Exactly solvable pieces for the mixed-spin (1/2, 3/2) Heisenberg model on a partly bond-decorated Shastry–Sutherland lattice, J = (1, 2/3)

Spins 1/2 (A sites) and 3/2 (B sites) sit on the infinite Shastry–Sutherland lattice with an extra site on each bond of one kind. Its 2D cell has six sites (A1 to A4, B1, B2), and A2(0,1) is A2 shifted by (0,1) cells. Each cell's twelve bonds form two symmetry classes:
class 1, J₁ = 1: A1–A2, A1–A2(0,1), A1–A3, A1–A3(−1,0), A2–A4, A2–A4(−1,0), A3–A4, A3–A4(0,1) (original bonds, making a connected net)
class 2, J₂ = 2/3: A1–B1, A2–B2, A3–B2, A4–B1(1,−1) (making three-site paths)
H = Σ J Sᵢ·Sⱼ counts each bond once, with ħ = 1. Bound the ground-state energy per site, e.

Decimal bounds are rounded outwards (lower ones down, upper ones up). Gaps and percentages come from the printed numbers.

Let cₖ be the mean of ⟨S·S⟩ over class k. The classes have 4/3 and 2/3 bonds per site, so e = (4/3)c₁ + (4/9)c₂. An operator inequality on a small piece, averaged over its symmetry copies, constrains c₁ and c₂ in any state. Minimizing e under such constraints gives a lower bound. A piece's sites are numbered as listed, and a sum of spins shares its letter with its quantum number.

Single bonds allow −3/4 ≤ c₁ ≤ 1/4 for spins 1/2 and 1/2 and −5/4 ≤ c₂ ≤ 3/4 for spins 1/2 and 3/2, so e ≥ −14/9, with the optimum c = (−3/4, −5/4).

Stars.
(a) On the four-arm star {A1, A2, A3, A2(0,1), B1}, K = S₂+S₃+S₄+S₅ and T = S₁+K give S₁·K = (1/2)T(T+1) − (1/2)K(K+1) − 3/8, with minimum −2 at (K, T) = (3, 5/2) (next −3/2 at (2, 3/2), then −1 at (1, 1/2)). Its bonds 1–2, 1–3, 1–4 (class 1) and 1–5 (class 2) give 3c₁ + c₂ ≥ −2, which the last optimum's −7/2 violates.
By (a), e = (4/9)(3c₁ + c₂) ≥ −8/9, now at c = (−1/4, −5/4).

Complete multipartite pieces.
(b) On the square {A1, A4, A2, A3} (opposite corners first), K = S₁+S₂, L = S₃+S₄ and T = K+L give K·L = (1/2)T(T+1) − (1/2)L(L+1) − (1/2)K(K+1), with minimum −2 at (K, L, T) = (1, 1, 0) (next −1 at (1, 1, 1)). Its four bonds of class 1 give 4c₁ ≥ −2, which the last optimum's −1 satisfies.
They gain nothing, as c = (−1/4, −5/4) still satisfies all 3 inequalities kept for these pieces. The others are 2c₁ + 2c₂ ≥ −3, from equal weights on the square {A2, A3, A1, B2} (opposite corners first); and 4c₁ + 2c₂ ≥ −7/2, from equal weights on the complete bipartite graph of 2 + 3 sites {A1, A4(−1,1), A2(0,1), A3(−1,0), B1}.

Trial states give upper bounds.
Put A2, A3 and B1 down and A1, A4 and B2 up in every cell. Then 8 of 8 and 4 of 4 bonds are antiparallel, so c = (−1/4, −3/4) and e ≤ −2/3 < −0.6666.
On each antiparallel bond, with i up and j down, now apply exp(−2iθ SˣᵢSʸⱼ), and write s = sin θ, u = cos θ. These gates commute, and a partner of spin S shortens a site's mean spin by u^(2S). Summing 2S over a site's partners gives m = 7 (A1, A2, A3, A4) and 2 (B1, B2). With g = uᵐ⁻¹, a gated bond's ⟨S·S⟩ is multiplied by gᵢgⱼ + s(gᵢ + gⱼ):
  c₁ = −(1/4)u¹² − (1/2)su⁶
  c₂ = −(3/4)u⁷ − (3/4)su − (3/4)su⁶
At s = 0.19, c ≈ (−0.28559, −0.92696) and e ≤ −0.7927.
Or isolate the two-arm stars {B1, A1, A4(−1,1)} and {B2, A2, A3}, repeated in every cell. Rotation-averaged ground states make all other bonds vanish. On {B1, A1, A4(−1,1)}, K = S₂+S₃ and T = S₁+K give (2/3)S₁·K = (1/3)T(T+1) − (1/3)K(K+1) − 5/4, with minimum −5/3 at (K, T) = (1, 1/2). So e ≤ (−2 × 5/3)/6 = −5/9 < −0.5555.

Each row keeps the pieces above it, except in the last column. Gaps run from the exact fractions above to the −0.7927 of the gated state, relative to its magnitude.
pieces added | inequalities kept for these pieces (the strongest for each left side) | e ≥ | gap | e ≥ from these and single bonds
single bonds | 4 | −1.5556 | 96% | −1.5556
stars | 6 | −0.8889 | 12% | −0.8889
complete multipartite pieces | 3 | −0.8889 | 12% | −1.0000
The last column also rests on:
  for complete multipartite pieces, e = (1/9)(4c₁) + (2/9)(4c₁ + 2c₂) ≥ −2/9 − 7/9 = −1
Of the inequalities kept in all rows together, five aren't printed above, as no bound in the table needs them.

So −0.8889 ≤ e ≤ −0.7927. With e ≤ −0.7927, single bonds and the lettered inequalities force −0.500 ≤ c₁ ≤ −0.177; c₂ ≤ −0.283.

Varying J₂ alone also uses:
  4c₁ ≥ −3/2, from equal weights on the four-arm star {A1, A2, A3, A2(0,1), A3(−1,0)}
  4c₁ + c₂ ≥ −9/4, from equal weights on the five-arm star {A1, A2, A3, A2(0,1), A3(−1,0), B1}
The bound is then a broken line:
J₂ | optimal c | e ≥
0 to 1/2 | (−3/8, −3/4) | −1/2 − (1/2)J₂
1/2 to 2 | (−1/4, −5/4) | −1/3 − (5/6)J₂